Weighted clusters for the spin-1 Heisenberg model on the line graph of the ruby lattice, J = (0.8, 0.3, 1, 0.5)

Spins 1 sit on the infinite line graph of the ruby lattice (a site on each of its bonds, with two sites joined if those bonds meet). Its 2D cell has twelve sites (A1 to A6, B1 to B6), and B5(−1,0) is B5 shifted by (−1,0) cells. Each cell's 36 bonds form four symmetry classes:
class 1, J₁ = 0.8: A1–B1, A1–B2, A2–B5(−1,0), A2–B6, A3–B1, A3–B2, A4–B3, A4–B4(0,1), A5–B3(0,−1), A5–B4, A6–B5, A6–B6(1,0) (making squares)
class 2, J₂ = 0.3: A1–B3, A1–B6, A2–B1, A2–B3(−1,0), A3–B4, A3–B5, A4–B2, A4–B6(0,1), A5–B1, A5–B5(0,−1), A6–B2, A6–B4(1,0) (making dodecagons)
class 3, J₃ = 1: A1–A2, A1–A4, A2–A5(−1,1), A3–A5, A3–A6, A4–A6(−1,1) (making hexagons)
class 4, J₄ = 0.5: B1–B4, B1–B6, B2–B3, B2–B5, B3–B5, B4–B6 (making triangles)
H = Σ J Sᵢ·Sⱼ counts each bond once, with ħ = 1. Bound the ground-state energy per site, e.

Bounds are rounded outwards (lower ones down, upper ones up). Unless stated otherwise, gaps and percentages come from the printed numbers.

Let c₁, c₂, c₃, c₄ be the means of ⟨S·S⟩ over each class. Then e = 0.8 c₁ + 0.3 c₂ + 0.5 c₃ + 0.25 c₄. Adding angular momenta shows 2c₁ + c₄ ≥ −4 on a three-arm star (B1, A1, A3, B4), 2c₁ + 2c₃ ≥ −5 on a four-arm star (A1, A2, A4, B1, B2), 2c₁ + 2c₄ ≥ −5 on a four-arm star (B1, A1, A3, B4, B6) and 2c₁ + 2c₂ + c₃ + c₄ ≥ −4 on a tetrahedron (A1, A2, B1, B6). Multiplying by 0.05, 0.175, 0.025 and 0.15 and summing gives e ≥ −1.8000.

Any state bounds e from above. These repeat a unit along the given cell vectors, perhaps with commuting or disjoint gates on top, so that interval arithmetic can evaluate them on the infinite lattice.
optimized unit | repeated by | e ≤
24 unentangled spins | (1,0) (1,−2) | −1.0831
24 spins with 72 commuting gates exp(−iθSᶻSᶻ), one a bond, in local axes | (1,0) (1,−2) | −1.3076
two 10-site, one 3-site and one 1-site cluster | (1,0) (1,−2) | −1.2412
two 10-site, one 3-site and one 1-site cluster joined by six 3-site and three 2-site gates | (1,0) (1,−2) | −1.3448

For Anderson's cluster bound, spread one cell's total couplings, 9.6 for c₁, 3.6 for c₂, 6 for c₃ and 3 for c₄, over the matching terms in a cluster, to make an operator W. Averaged over its symmetry copies, ⟨W⟩ = 12e in the ground state, so e ≥ λ/12 for its lowest eigenvalue λ. The weights can be tuned, and other terms added with weights that cancel over equivalent places, since neither changes that average. These are five of 36 clusters tried with tuned weights, each the best trade-off of bound and simplicity in its size range, except IV, picked as a weaker contrast:
I, B1 with two of its six neighbours and two further sites: B1, B4, B6, A4(0,−1), A6(−1,0)
II, a triangle with three of its ten neighbours: A1, A2, B6, B1, B4, B5(−1,0)
III, a triangle with five of its ten neighbours: A1, A2, B6, B1, B4, A6(−1,0), B5(−1,0), A5(−1,1)
IV, a class-4 bond with four of its seven neighbours and two further sites: B1, B4, A3, A5, A2, A6(−1,0), B2(−1,0), B3(−1,0)
V, A1 with its six neighbours and three further sites: A1, B1, B2, A3, B3, B6, A2, A4, B4, B5

The table has certified lower bounds on e, with the number of free weights in brackets. The gap is from a row's best bound to the best trial state's energy, relative to that energy's magnitude, 1.3448.
cluster | sites | bonds by class | equal weights | tuned weights | added pair terms | added four-site terms | gap | seconds
I | 5 | 2+2+1+3 | −1.8121 | −1.8098 (1) | −1.8040 (2) | none free | 34% | 0.2
II | 6 | 3+2+1+3 | −1.6873 | −1.6495 (5) | −1.6291 (14) | −1.6255 (21) | 21% | 0.3
III | 8 | 5+4+2+3 | −1.6890 | −1.5151 (10) | −1.5022 (30) | −1.4975 (75) | 11% | 7
IV | 8 | 2+6+1+2 | −2.4233 | −1.8805 (3) | −1.8802 (8) | −1.8791 (18) | 40% | 1
V | 10 | 6+6+2+6 | −1.7348 | −1.5025 (6) | −1.4938 (20) | not run | 11% | 27
On V, tuned weights close 60% of the gap from −1.7348 and added pair terms 2.2%. The 6 sites of II beat the 8 of IV by 0.2536.

Number the sites of V from 1 to 10. Each row's terms share its weight evenly.
for | terms | equal weight | mean in a ground state of that W | tuned weight
c₁ | 1–2, 1–3 | 3.2 | −1.073 | 8
c₁ | 2–4, 3–4 | 3.2 | −1.419 | 1
c₁ | 5–8, 6–7 | 3.2 | −1.492 | 0.6
c₂ | 1–5, 1–6 | 1.2 | 0.866 | 0.5
c₂ | 2–7, 3–8 | 1.2 | 0.846 | 3.6
c₂ | 4–9, 4–10 | 1.2 | −0.893 | −0.5
c₃ | 1–7, 1–8 | 6 | −1.287 | 6
c₄ | 2–6, 3–5 | 1 | −0.993 | 1.4
c₄ | 2–9, 3–10 | 1 | 0.857 | 0.8
c₄ | 5–10, 6–9 | 1 | −1.194 | 0.8
Equal weights let c₂ be −0.893 on 4–9 but 0.866 on the equivalent 1–5. Tuning gives these two terms the weights −0.25 and 0.25, and both means become 0.690 in a mixture of the tuned W's lowest states. For total Sᶻ = 0, 1, 2, 3, 4, W's lowest levels are −18.0346, −18.0346, −18.0346, −17.7885, −17.3158, and no other sector goes below the least of them. With these rounded weights, interval Cholesky factorization proves W ≥ −18.0346, so e ≥ −1.5029. The table's −1.5025 comes from a separate certificate, with the weights tuned to seven decimals.

That optimum still tells apart operators that the lattice makes equivalent. Added terms equalize the sets (a), (b) and (c) in turn, each the best of up to four tried, using six of the 14 further free weights.
set | added terms | mean just before its turn | weight
(a) | S·S on 1–9, 1–10 | 0.291 | 0.35
(a) | S·S on 4–5, 4–6 | 0.340 | 0.28
(a) | S·S on 7–9, 8–10 | 0.138 | −0.63
(b) | (S·S)² on 2–6, 3–5 | 1.604 | 0.18
(b) | (S·S)² on 2–9, 3–10 | 1.591 | −0.05
(b) | (S·S)² on 5–10, 6–9 | 1.422 | −0.13
(c) | (S·S)² on 1–9, 1–10 | 1.173 | 0.51
(c) | (S·S)² on 4–5, 4–6 | 1.114 | −0.24
(c) | (S·S)² on 7–9, 8–10 | 1.148 | −0.27
The ten earlier weights are now 7.98, 1.2, 0.42, 0.84, 2.84, −0.08, 6, 1.55, 1.14, 0.31. With this rounding, W ≥ −17.9448, so e ≥ −1.4954, a gain of 0.0075. With unrounded weights, the three steps bring 69%, 18% and 13% of the gain. The table's −1.4938 comes from a separate certificate, with all 20 free weights tuned to seven decimals.

The best lower bound is the table's entry for V with added pair terms, whose certificate isn't printed. So −1.4938 ≤ e ≤ −1.3448, which is 0.2617 to 0.4107 below the unentangled state's −1.0831. Diagonalizing 12 sites with periods (1,0) (0,1) gives an uncertified −1.4119.
uncertified mean | optimum of cluster V | best trial state | difference × coefficient in e
c₁ | −1.2547 | −1.1691 | 0.0685
c₂ | 0.6882 | 0.5184 | −0.0509
c₃ | −1.0633 | −0.8894 | 0.0870
c₄ | −0.6590 | −0.4817 | 0.0443
The last column adds up to 0.1489, which differs from cluster V's gap of 0.1490 owing to rounding.

Retuning cluster III, without added terms, at other values of J₄ gives these bounds, beside its uncertified means:
J₄ | e ≥ | c₁ | c₂ | c₃ | c₄
−0.1 | −1.3616 | −1.24 | 0.04 | −0.72 | 0.42
0.1 | −1.3783 | −1.33 | 0.69 | −0.97 | −0.64
0.3 | −1.4448 | −1.31 | 0.69 | −1.00 | −0.69
0.7 | −1.5880 | −1.26 | 0.67 | −1.05 | −0.74
0.9 | −1.6632 | −1.23 | 0.66 | −1.07 | −0.76
1.3 | −1.8184 | −1.18 | 0.64 | −1.10 | −0.79
Used as a trial state at another J₄, the original ground state has energy e + (0.5 c₄)(J₄ − 0.5), which can't be below that row's bound. Since e ≤ −1.3448, J₄ = 1.3 gives c₄ ≥ (−1.8184 + 1.3448)/0.4 ≥ −1.184 and J₄ = −0.1 gives c₄ ≤ (−1.3616 + 1.3448)/(−0.3) ≤ 0.056.